Consistent marginals for the spin-(1, ½) Heisenberg chain with single-ion anisotropy and a field along z

Each cell n ∈ ℤ has spins aₙ and bₙ of lengths 1 and ½ (ħ = 1), and

H = Σₙ [aₙ·bₙ + bₙ·aₙ₊₁ + (aᶻₙ)² − 1.5 (aᶻₙ + bᶻₙ)].

Bound the ground-state energy per cell, e, by requiring a cluster's density matrix to look translation invariant.

Gaps and percentages come from the printed, rounded numbers, unless stated otherwise.

On the consecutive sites a₁, b₁, a₂, b₂, a₃, b₃, a₄ (written a₁…a₄), sharing each term equally among its copies gives

K = (1/3) (a₁·b₁ + a₂·b₂ + a₃·b₃ + b₁·a₂ + b₂·a₃ + b₃·a₄) + (1/4) [(aᶻ₁)² + (aᶻ₂)² + (aᶻ₃)² + (aᶻ₄)²] − (3/8) (aᶻ₁ + aᶻ₂ + aᶻ₃ + aᶻ₄) − (1/2) (bᶻ₁ + bᶻ₂ + bᶻ₃),

whose translates add up to H. The lowest sectors of K begin at −1.500 for total Sᶻ = 3/2 (101 states), −1.5548 for 5/2 (59) and −1.332 for 7/2 (25). So e ≥ −1.5548 (bounds are verified and rounded outwards). Averaged over translations, the true state has the same reduced density matrix (marginal) on a₁…a₃ and a₂…a₄, and minimizing ⟨K⟩ under that condition raises the bound to −1.4889. To see what matters, each row below requires one more operator to have the same mean on all its copies in the cluster. Each was picked for its gain and simplicity, from up to 13 tried at that step.

operator | copies' means in the previous optimal density matrix | e ≥ | part of the full gain so far | lost if only this row is dropped (from unrounded values)
aˣₙbˣₙ + aʸₙbʸₙ | −0.55, −0.49, −0.45 | −1.5505 | 7% | 12%
aᶻₙ | 0.75, 0.56, 0.56, 0.72 | −1.5197 | 53% | 40%
bˣₙaˣₙ₊₁ + bʸₙaʸₙ₊₁ | −0.47, −0.46, −0.54 | −1.5097 | 68% | 12%
(aᶻₙ)² | 0.553, 0.598, 0.598, 0.553 | −1.4989 | 85% | 14%
(aₙ·bₙ₊₁)(bₙ·aₙ₊₁) | 0.287, 0.219 | −1.4973 | 87% | 3%
(bₙ·aₙ₊₂)(aₙ₊₁·bₙ₊₁) | 0.216, 0.295 | −1.4952 | 90% | 3%

The multipliers of these conditions add terms that cancel between translates. Rounded, they give the certificate

K′ = 0.33 a₁·b₁ + 0.34 a₂·b₂ + 0.33 a₃·b₃ + 0.33 b₁·a₂ + 0.34 b₂·a₃ + 0.33 b₃·a₄ + 0.07 (aᶻ₁)² + 0.43 (aᶻ₂)² + 0.43 (aᶻ₃)² + 0.07 (aᶻ₄)² − 0.08 aᶻ₁ − 0.67 aᶻ₂ − 0.67 aᶻ₃ − 0.08 aᶻ₄ − 0.5 bᶻ₁ − 0.5 bᶻ₂ − 0.5 bᶻ₃ − 0.19 (aˣ₁bˣ₁ + aʸ₁bʸ₁) + 0.08 (aˣ₂bˣ₂ + aʸ₂bʸ₂) + 0.11 (aˣ₃bˣ₃ + aʸ₃bʸ₃) + 0.11 (bˣ₁aˣ₂ + bʸ₁aʸ₂) + 0.08 (bˣ₂aˣ₃ + bʸ₂aʸ₃) − 0.19 (bˣ₃aˣ₄ + bʸ₃aʸ₄) + 0.05 (a₁·b₂)(b₁·a₂) − 0.05 (a₂·b₃)(b₂·a₃) − 0.05 (b₁·a₃)(a₂·b₂) + 0.05 (b₂·a₄)(a₃·b₃).

The lowest sectors of K′ begin at −1.449 for total Sᶻ = ½, −1.49602 for 3/2 and −1.495 for 5/2. So e ≥ −1.4961. The last row's −1.4952 uses the multipliers before rounding, and the full −1.4889 uses all the conditions, in separate certificates.

Matrix-product states of bond dimension χ give e ≤ −1.431 (χ = 2), −1.456 (χ = 4), −1.460 (χ = 8) and −1.461 (χ = 16 to 32). The best product state found has −1.075, so the correlation energy is about 0.386. The table's three lower bounds impose no condition, equal means for the terms of H, and equal marginals. The gap from the third to −1.461 is given relative to the correlation energy.

best cluster tried of each length | states | no condition | terms of H | marginals | gap | time
b₁a₂b₂ | 12 | −1.633 | −1.633 | −1.633 | 45% | 0.3 s
a₁…b₂ | 36 | −1.676 | −1.585 | −1.585 | 32% | 0.06 s
a₁…a₃ | 108 | −1.583 | −1.5197 | −1.518 | 15% | 0.1 s
a₁…b₃ | 216 | −1.617 | −1.511 | −1.511 | 13% | 0.2 s
a₁…a₄ | 648 | −1.5548 | −1.494 | −1.4889 | 7.2% | 2 s

Hence −1.4889 ≤ e ≤ −1.461. The lower bound comes from the marginals on a₁…a₄, by a separate certificate that is not printed. On a₁…a₄, operators outside H close 15% of the gap left at −1.494.

uncertified mean (a selection) | optimum on 7 spins | trial state
aₙ·bₙ | −0.600 | −0.622
bₙ·aₙ₊₁ | −0.600 | −0.622
(aᶻₙ)² | 0.543 | 0.580
aᶻₙ | 0.513 | 0.538
bᶻₙ | 0.041 | −0.007
aˣₙbˣₙ + aʸₙbʸₙ | −0.489 | −0.487
bˣₙaˣₙ₊₁ + bʸₙaʸₙ₊₁ | −0.489 | −0.487
(aₙ·bₙ₊₁)(bₙ·aₙ₊₁) | 0.247 | 0.237

The optimum has entropy 0.98 bits on a₁…a₄ but 1.52 on a₁…a₃, a drop that no translation-invariant state can have.

With coefficient g on O = aᶻₙ + bᶻₙ, equal marginals within a₁…b₃ and freshly optimized trial states with χ ≤ 16 give:

g | e ≥ | e ≤ | product state | gap | ⟨O⟩ at the optimum | in the trial state
−0.375 | −1.092 | −1.043 | −0.645 | 12% | 0.167 | 0.162
−0.75 | −1.172 | −1.132 | −0.728 | 9.9% | 0.307 | 0.312
−1.5 | −1.511 | −1.461 | −1.075 | 13% | 0.500 | 0.530
−2.25 | −1.993 | −1.951 | −1.680 | 15% | 0.792 | 0.768
−3 | −2.648 | −2.625 | −2.539 | 27% | 1.043 | 1.053